Ground-state bootstrap of a loop of three Josephson junctions

Superconducting islands 1 and 2 and the ground, 0, are joined by the junctions 1–0, 1–2 (area 2, flux phase π) and 2–0. A junction of the default area, 1, has capacitance C and Josephson energy 0.5, in units of e²/2C. A further capacitance C joins each of 1–0 and 2–0. H = 4nᵀc⁻¹n + V, where c is the capacitance matrix in units of C, nⱼ = −i ∂/∂φⱼ counts Cooper pairs, with no cut-off, and
  V = −0.5 cos φ₁ − 0.5 cos φ₂ + cos(φ₁ − φ₂).
Bound the ground energy E₀ on both sides.

Bounds, including derived ones, are rounded outwards (lower ones down, upper ones up). Gaps and growth factors come from the printed numbers.

Here c = [4, −2; −2, 4], so the charging energy is (4n₁² + 4n₁n₂ + 4n₂²)/3. The ground state is invariant under (φ₁, φ₂) → (−φ₁, −φ₂) and (φ₁, φ₂) → (φ₂, φ₁). For an angle θ, write i[H, θ] = 2κm with [θ, m] = i, and V′ = i[m, V]. The stationarity of m sin tθ is the recursion 2κt⟨m cos tθ m⟩ = ⟨V′ sin tθ⟩ − ½κt³⟨cos tθ⟩. For instance, at t = 1:
  θ = φ₁: κ = 4/3, m = n₁ + 0.5n₂, V′ = 0.5 sin φ₁ + 0.25 sin φ₂ − 0.5 sin(φ₁ − φ₂)
    ⟨m cos θ m⟩ = (6 − 16⟨cos φ₁⟩ − 6⟨cos φ₂⟩ − 6⟨cos 2φ₁⟩ − 3⟨cos(φ₁ + φ₂)⟩ + 3⟨cos(φ₁ − φ₂)⟩ + 6⟨cos(2φ₁ − φ₂)⟩)/64
  θ = φ₁ − φ₂: κ = 4/3, m = 0.5n₁ − 0.5n₂, V′ = 0.25 sin φ₁ − 0.25 sin φ₂ − sin(φ₁ − φ₂)
    ⟨m cos θ m⟩ = (−12 + 3⟨cos φ₁⟩ + 3⟨cos φ₂⟩ − 16⟨cos(φ₁ − φ₂)⟩ − 3⟨cos(2φ₁ − φ₂)⟩ − 3⟨cos(φ₁ − 2φ₂)⟩ + 12⟨cos(2φ₁ − 2φ₂)⟩)/64

For a real periodic F, H is the local energy ε = (H exp F)/exp F plus a positive form in the operators ∂ⱼ − ∂ⱼF. Take
  F = 0.21 cos φ₁ + 0.21 cos φ₂ − 0.47 cos(φ₁ − φ₂)
  ∂₁F = −0.21 sin φ₁ + 0.47 sin(φ₁ − φ₂)
  ∂₂F = −0.21 sin φ₂ − 0.47 sin(φ₁ − φ₂)
  ε = (−3091 − 2313 cos φ₁ − 2313 cos φ₂ + 441 cos 2φ₁ + 441 cos(φ₁ + φ₂) + 5159 cos(φ₁ − φ₂) + 441 cos 2φ₂ − 987 cos(2φ₁ − φ₂) − 987 cos(φ₁ − 2φ₂) + 2209 cos(2φ₁ − 2φ₂))/15000
A sum of squares proves ε ≥ −0.48, so E₀ ≥ −0.48. With more harmonics,
  F = 0.23 cos φ₁ + 0.23 cos φ₂ − 0.56 cos(φ₁ − φ₂) + 0.01 cos(2φ₁ − φ₂) + 0.01 cos(φ₁ − 2φ₂) − 0.02 cos(2φ₁ − 2φ₂)
  ε = (−4216 − 1432 cos φ₁ − 1432 cos φ₂ + 529 cos 2φ₁ + 526 cos(φ₁ + φ₂) + 2685 cos(φ₁ − φ₂) + 529 cos 2φ₂ − 596 cos(2φ₁ − φ₂) − 596 cos(φ₁ − 2φ₂) + 69 cos(3φ₁ − φ₂) + 1536 cos(2φ₁ − 2φ₂) + 69 cos(φ₁ − 3φ₂) − 260 cos(3φ₁ − 2φ₂) − 260 cos(2φ₁ − 3φ₂) + 3 cos(4φ₁ − 2φ₂) + 451 cos(3φ₁ − 3φ₂) + 3 cos(2φ₁ − 4φ₂) − 12 cos(4φ₁ − 3φ₂) − 12 cos(3φ₁ − 4φ₂) + 16 cos(4φ₁ − 4φ₂))/15000
Now ε ≥ −0.434, so E₀ ≥ −0.434.

At level L, an operator O combines products of up to L of V's exponentials, and of up to L − 1 with one nⱼ. Every state has ⟨O†O⟩ ≥ 0, and the ground state is stationary and has ⟨O†[H, O]⟩ ≥ 0 too. The least and greatest ⟨H⟩ that they allow bound E₀, by exactly checked semidefinite duals. The gap is from the lower bound to the best trial energy, relative to the energy gained from V, −E₀ ≈ 0.370.

L | operators | lower, from ⟨O†O⟩ alone | lower | upper | gap | seconds
1 | 9 | −0.497 | −0.425 | none | 0.15 | 0.1
2 | 33 | −0.3770 | −0.37031 | 0.137 | 5.7×10⁻⁴ | 0.2
3 | 75 | −0.37051 | −0.370098979 | 0.033 | 1.7×10⁻⁷ | 1

Trial states give E₀ ≤ −0.105 (a product state) and E₀ ≤ −0.370098916 (all |nⱼ| ≤ 15). The bootstrap's upper bound can't pass about −0.13, the ground energy with n shifted by (0, 0.5), whose commutators are the same. With constraints left out at level 2:

restriction | lower | distance from the best trial energy grows by
no exponential multiplies an nⱼ | −0.3793 | ×44
only multiples of one term's angle | −0.37075 | ×3.1
⟨O†[H, O]⟩ ≥ 0 only at level 1, stationarity kept | −0.3762 | ×29
no product of two exponentials | −0.381 | ×52
no new operator uses φ₁ or φ₂ | −0.3793 | ×44

The constraints bound other means too. The last two columns are uncertified.

mean of | certified at level 2, with ⟨H⟩ ≤ the trial energy | an optimum of ⟨O†O⟩ ≥ 0 at level 1 | product state
cos φ₁ | [0.1167, 0.1230] | 0.17 | 0.21
cos(φ₁ − φ₂) | [−0.486, −0.470] | −0.54 | 0.044
n₁² | [0.1522, 0.1605] | 0.14 | 0.022
n₁n₂ | [−0.1461, −0.1370] | −0.12 | 0 within 10⁻⁴

O = −sin φ₁ + sin φ₂ − 0.6 sin(φ₁ − φ₂) has zero mean, ⟨O[H, O]⟩ ≤ 1.938 and ⟨O²⟩ ≥ 1.895, so E₁ − E₀ ≤ 1.023 (diagonalization gives 0.973). With a flux phase of 0 on junction 1–2 instead, level 2 and a trial state put E₀ in [−0.6072, −0.6059], lower by at least 0.235. With a flux phase of π/2 on junction 1–2 instead, level 2 and a trial state put E₀ in [−0.50228, −0.50162], lower by at least 0.131. Second-order perturbation theory gives −0.563, which is provably too low.